Moments of a positive wave function for a sextic potential on the line

(a) A particle on the line has H = −d²/dx² + V with V = x⁶/4 + 2x⁴ + 6x² (ħ²/2m = 1). E₀ is its lowest energy. Enclose E₀ by the method of Handy and Bessis, with no trial state.
(b) As in (a), with V = x⁶ + 4x⁴ + 6x².
(c) As in (a), with V = 4x⁶ + 8x⁴ + 6x².

Bounds are rounded outwards (lower ones down, upper ones up). Gaps and percentages come from the rounded numbers as printed.

(a) The ground state has no node, so work among even states. By symmetry all formulas are written for x > 0.

The lowest eigenfunction ψ is positive, so μₙ = (x²ⁿ e^(−x⁴/8 − x²), ψ) are moments of a positive measure; set μ₀ = 1. Moving H onto the test function gives Eμₙ = (H(x²ⁿ e^(−x⁴/8 − x²)), ψ), which fixes each next moment.

Eμ₀ = 2μ₀ + 7μ₁/2 gives μ₁ = (2E − 4)/7. Now μ₁ ≥ 0, that is E ≥ 2.

Eμ₁ = −2μ₀ + 10μ₁ + 11μ₂/2 gives μ₂ = (4E² − 48E + 108)/77. By Cauchy–Schwarz, μ₀μ₂ − μ₁² ≥ 0, that is −4E² − 40E + 145 ≥ 0. Its real zeros are near −12.8 and 2.8262. It is negative for E ≥ 2.83, so E₀ < 2.83.

Eμ₂ = −12μ₁ + 18μ₂ + 15μ₃/2 gives μ₃ = (8E³ − 240E² + 2472E − 4944)/1155. By Cauchy–Schwarz, μ₁μ₃ − μ₂² ≥ 0, that is −4E⁴ + 8E³ + 1089E² − 3876E + 2661 ≥ 0. Its real zeros are near −17.2, 0.931, 2.65636 and 15.6. It is negative on [2, 2.656], so E₀ > 2.656.

Eμ₃ = −30μ₂ + 26μ₃ + 19μ₄/2 gives μ₄ = (16E⁴ − 896E³ + 21024E² − 181632E + 354288)/21945. By Cauchy–Schwarz, μ₂μ₄ − μ₃² ≥ 0, that is −4E⁶ + 120E⁵ + 1353E⁴ − 53736E³ + 389016E² − 1326744E + 1711359 ≥ 0. Its real zeros are near −22.3, 2.681135, 14.5 and 29.3. It is negative on [2.6812, 2.83], so E₀ < 2.6812.

So 2.6560 ≤ E₀ ≤ 2.6812, a gap of 0.94% of the zero-point energy. Numerically (uncertified) E₀ ≈ 2.67682. On the same scale the lower bounds 2.0000 and 2.6560 miss it by 25% and 0.78%, and the upper bounds 2.8300 and 2.6812 by 5.7% and 0.16%.

(b) The lowest eigenfunction ψ is positive, so μₙ = (x²ⁿ e^(−x⁴/4 − x²), ψ) are moments of a positive measure; set μ₀ = 1. Moving H onto the test function gives Eμₙ = (H(x²ⁿ e^(−x⁴/4 − x²)), ψ), which fixes each next moment.

Eμ₀ = 2μ₀ + 5μ₁ gives μ₁ = (E − 2)/5. Now μ₁ ≥ 0, that is E ≥ 2.

Eμ₁ = −2μ₀ + 10μ₁ + 9μ₂ gives μ₂ = (E² − 12E + 30)/45. By Cauchy–Schwarz, μ₀μ₂ − μ₁² ≥ 0, that is −2E² − 12E + 57 ≥ 0. Its real zeros are near −9.12 and 3.1237. It is negative for E ≥ 3.13, so E₀ < 3.13.

Eμ₂ = −12μ₁ + 18μ₂ + 13μ₃ gives μ₃ = (E³ − 30E² + 354E − 756)/585. By Cauchy–Schwarz, μ₁μ₃ − μ₂² ≥ 0, that is −2E⁴ + 12E³ + 537E² − 1908E + 954 ≥ 0. Its real zeros are near −15.5, 0.604, 2.83094 and 18.0. It is negative on [2, 2.83], so E₀ > 2.83.

Eμ₃ = −30μ₂ + 26μ₃ + 17μ₄ gives μ₄ = (E⁴ − 56E³ + 1524E² − 14640E + 31356)/9945. By Cauchy–Schwarz, μ₂μ₄ − μ₃² ≥ 0, that is −2E⁶ + 68E⁵ + 801E⁴ − 31560E³ + 192168E² − 750960E + 1256364 ≥ 0. Its real zeros are near −22.9, 2.88318, 16.1 and 34.4. It is negative on [2.884, 3.13], so E₀ < 2.884.

So 2.830 ≤ E₀ ≤ 2.884, a gap of 1.9% of the zero-point energy. Numerically (uncertified) E₀ ≈ 2.8720. On the same scale the lower bounds 2.000 and 2.830 miss it by 30% and 1.5%, and the upper bounds 3.130 and 2.884 by 9.0% and 0.42%.

(c) The lowest eigenfunction ψ is positive, so μₙ = (x²ⁿ e^(−x⁴/2 − x²), ψ) are moments of a positive measure; set μ₀ = 1. Moving H onto the test function gives Eμₙ = (H(x²ⁿ e^(−x⁴/2 − x²)), ψ), which fixes each next moment.

Eμ₀ = 2μ₀ + 8μ₁ gives μ₁ = (E − 2)/8. Now μ₁ ≥ 0, that is E ≥ 2.

Eμ₁ = −2μ₀ + 10μ₁ + 16μ₂ gives μ₂ = (E² − 12E + 36)/128. By Cauchy–Schwarz, μ₀μ₂ − μ₁² ≥ 0, that is −E² − 4E + 28 ≥ 0. Its real zeros are near −7.66 and 3.6569. It is negative for E ≥ 3.66, so E₀ < 3.66.

Eμ₂ = −12μ₁ + 18μ₂ + 24μ₃ gives μ₃ = (E³ − 30E² + 444E − 1032)/3072. By Cauchy–Schwarz, μ₁μ₃ − μ₂² ≥ 0, that is −E⁴ + 8E³ + 360E² − 1248E + 240 ≥ 0. Its real zeros are near −17.2, 0.204, 3.12105 and 21.9. It is negative on [2, 3.121], so E₀ > 3.121.

Eμ₃ = −30μ₂ + 26μ₃ + 32μ₄ gives μ₄ = (E⁴ − 56E³ + 1944E² − 21216E + 52752)/98304. By Cauchy–Schwarz, μ₂μ₄ − μ₃² ≥ 0, that is −E⁶ + 36E⁵ + 804E⁴ − 24864E³ + 95760E² − 524736E + 1437120 ≥ 0. Its real zeros are near −28.4, 3.23436, 18.6 and 42.2. It is negative on [3.235, 3.66], so E₀ < 3.235.

So 3.121 ≤ E₀ ≤ 3.235, a gap of 3.6% of the zero-point energy. Numerically (uncertified) E₀ ≈ 3.2053. On the same scale the lower bounds 2.000 and 3.121 miss it by 38% and 2.6%, and the upper bounds 3.660 and 3.235 by 14% and 0.93%.